Weighted clusters for the spin-1/2 XXZ model in a field on the bilayer breathing kagome lattice, J = (0.6, 0.5, 1), Δ = 0.5, h = 0.6

Spins 1/2 sit on the infinite bilayer breathing kagome lattice. Its 2D cell has six sites (A1 to A6), and A2(1,−1) is A2 shifted by (1,−1) cells. Each cell's 15 bonds form three symmetry classes:
class 1, J₁ = 0.6: A1–A2, A1–A3, A2–A3, A4–A5, A4–A6, A5–A6 (in a layer, making triangles)
class 2, J₂ = 0.5: A1–A2(1,−1), A1–A3(0,−1), A2–A3(−1,0), A4–A5(0,−1), A4–A6(1,−1), A5–A6(1,0) (in a layer, making triangles)
class 3, J₃ = 1: A1–A4, A2–A6, A3–A5 (rungs, making dimers)
H = Σ J (SˣᵢSˣⱼ + SʸᵢSʸⱼ + Δ SᶻᵢSᶻⱼ) − h Σ Sᶻᵢ counts each bond once, with Δ = 0.5, h = 0.6 and ħ = 1. Bound the ground-state energy per site, e.

Bounds are rounded outwards (lower ones down, upper ones up). Gaps and percentages come from the printed numbers.

Let t₁, t₂, t₃ be the means of ⟨SˣSˣ + SʸSʸ⟩ over each class, z₁, z₂, z₃ those of ⟨SᶻSᶻ⟩ over each class and m that of ⟨Sᶻ⟩ over the sites. Then e = 0.6 t₁ + 0.5 t₂ + 0.5 t₃ + 0.3 z₁ + 0.25 z₂ + 0.25 z₃ − 0.6 m. Let each bond take the field 0.1875 |J| from each end. One bond splits by its total Sᶻ, with levels −0.375, 0.225, −0.0375, 0.1875 in class 1; −0.3125, 0.1875, −0.03125, 0.15625 in class 2; −0.625, 0.375, −0.0625, 0.3125 in class 3. Term by term, e ≥ −0.375 − 0.3125 − (1/2) × 0.625 = −1.0000.

Any state bounds e from above. These repeat a unit along the given cell vectors, perhaps with commuting or disjoint gates on top, so that interval arithmetic can evaluate them on the infinite lattice.
optimized unit | repeated by | e ≤
six unentangled spins | (1,0) (0,1) | −0.3111
six spins with 15 commuting gates exp(−iθSᶻSᶻ), one a bond, in local axes | (1,0) (0,1) | −0.3684
two 12-site clusters | (2,−2) (1,1) | −0.3799
two 12-site clusters joined by eight 3-site gates | (2,−4) (1,0) | −0.3889

For Anderson's cluster bound, spread one cell's total couplings, 3.6 for t₁, 3 for t₂, 3 for t₃, 1.8 for z₁, 1.5 for z₂, 1.5 for z₃ and −3.6 for m, over the matching terms in a cluster, to make an operator W. Averaged over its symmetry copies, ⟨W⟩ = 6e in the ground state, so e ≥ λ/6 for its lowest eigenvalue λ. The weights can be tuned, and other terms added with weights that cancel over equivalent places, since neither changes that average. These are five of 38 clusters tried with tuned weights, each the best trade-off of bound and simplicity in its size range, except IV, picked as a weaker contrast:
I, A1 with its five neighbours and two further sites: A1, A4, A2, A3, A3(0,−1), A2(1,−1), A5, A6
II, a square with two of its ten neighbours and four further sites: A1, A2, A6, A4, A3, A5, A1(0,1), A2(1,0), A4(0,1), A6(1,0)
III, A1 with its five neighbours and six further sites: A1, A4, A2, A3, A3(0,−1), A2(1,−1), A5(0,−1), A6(1,−1), A5, A6, A2(1,0), A3(−1,0)
IV, a hexagon with six of its twelve neighbours: A1, A2, A3(−1,0), A1(−1,0), A2(0,−1), A3(0,−1), A4, A6, A4(−1,0), A5(−1,0), A5(0,−1), A6(0,−1)
V, a square with its ten neighbours: A1, A4, A5(0,−1), A3(0,−1), A2(1,−1), A6(1,−1), A2, A6, A2(0,−1), A6(0,−1), A3, A5, A1(0,−1), A4(0,−1)

The table has certified lower bounds on e, with the number of free weights in brackets. The gap is from a row's best bound to the best trial state's energy, relative to that energy's magnitude, 0.3889.
cluster | sites | bonds by class | equal weights | tuned weights | added pair terms | added three-site terms | gap | seconds
I | 8 | 6+3+3 | −0.4719 | −0.4304 (14) | −0.4291 (18) | −0.4277 (54) | 10% | 2
II | 10 | 6+6+5 | −0.4295 | −0.4169 (10) | −0.4168 (14) | −0.4087 (40) | 5.1% | 3
III | 12 | 6+8+5 | −0.4745 | −0.4168 (24) | −0.4161 (50) | not run | 7.0% | 9
IV | 12 | 6+6+6 | −0.5574 | none free | none free | none free | 43% | 0.7
V | 14 | 12+6+7 | −0.4253 | −0.4121 (15) | −0.4116 (29) | not run | 5.8% | 18
On II, tuned weights close 31% of the gap from −0.4295, added pair terms 0.25% and added three-site terms 20%. The 10 sites of II beat the 12 of IV by 0.1487.

Number the sites of II from 1 to 10. Each row's terms share its weight evenly.
for | terms | equal weight | mean in a ground state of that W | tuned weight
t₁ | 1–2, 3–4 | 1.2 | −0.168 | 0.927
t₁ | 1–5, 2–5, 3–6, 4–6 | 2.4 | −0.124 | 2.673
t₂ | 5–7, 5–8, 6–9, 6–10 | 2 | −0.114 | 2.281
t₂ | 7–8, 9–10 | 1 | −0.161 | 0.719
t₃ | 1–4, 2–3 | 1.2 | −0.409 | 0.231
t₃ | 5–6 | 0.6 | −0.375 | 2.64
t₃ | 7–9, 8–10 | 1.2 | −0.425 | 0.129
z₁ | 1–2, 3–4 | 0.6 | −0.072 | 0.138
z₁ | 1–5, 2–5, 3–6, 4–6 | 1.2 | −0.051 | 1.662
z₂ | 5–7, 5–8, 6–9, 6–10 | 1 | −0.044 | 1.41
z₂ | 7–8, 9–10 | 0.5 | −0.066 | 0.09
z₃ | 1–4, 2–3 | 0.6 | −0.189 | 0.973
z₃ | 5–6 | 0.3 | −0.165 | −0.298
z₃ | 7–9, 8–10 | 0.6 | −0.198 | 0.825
m | 1, 2, 3, 4 | −1.44 | 0.000 | −1.239
m | 5, 6 | −0.72 | 0.000 | −1.386
m | 7, 8, 9, 10 | −1.44 | 0.000 | −0.975
Equal weights let t₁ be −0.168 on 1–2 but −0.124 on the equivalent 1–5. Tuning gives these two terms the weights 0.46 and 0.67, and both means become −0.126 in a mixture of the tuned W's lowest states. For total Sᶻ = −1, 0, 1, 2, 3, W's lowest levels are −2.0036, −2.5012, −2.5014, −2.4844, −2.3623, and no other sector goes below the least of them. With these rounded weights, interval Cholesky factorization proves W ≥ −2.5014, so e ≥ −0.4169.

The best lower bound is the table's entry for II with added three-site terms, whose certificate isn't printed. So −0.4087 ≤ e ≤ −0.3889, which is 0.0778 to 0.0976 below the unentangled state's −0.3111.
uncertified mean | optimum of cluster II | best trial state | difference × coefficient in e
t₁ | −0.1224 | −0.1081 | 0.0086
t₂ | −0.1179 | −0.0905 | 0.0137
t₃ | −0.3689 | −0.3751 | −0.0031
z₁ | −0.0360 | −0.0261 | 0.0030
z₂ | −0.0333 | −0.0204 | 0.0032
z₃ | −0.1391 | −0.1407 | −0.0004
m | 0.0632 | 0.0719 | −0.0052
The last column adds up to 0.0198, which is cluster II's gap.

Retuning cluster III, without added terms, at other values of h gives these bounds, beside some of its uncertified means:
h | e ≥ | m
0 | −0.4072 | 0.00
0.2 | −0.4081 | 0.01
0.4 | −0.4111 | 0.02
0.8 | −0.4351 | 0.14
1 | −0.4658 | 0.16
1.4 | −0.5637 | 0.34
Used as a trial state at another h, the original ground state has energy e + (−m)(h − 0.6), which can't be below that row's bound. Since e ≤ −0.3889, h = 1 gives m ≤ (−0.4658 + 0.3889)/(−0.4) ≤ 0.193 and h = 0 gives m ≥ (−0.4072 + 0.3889)/0.6 ≥ −0.031.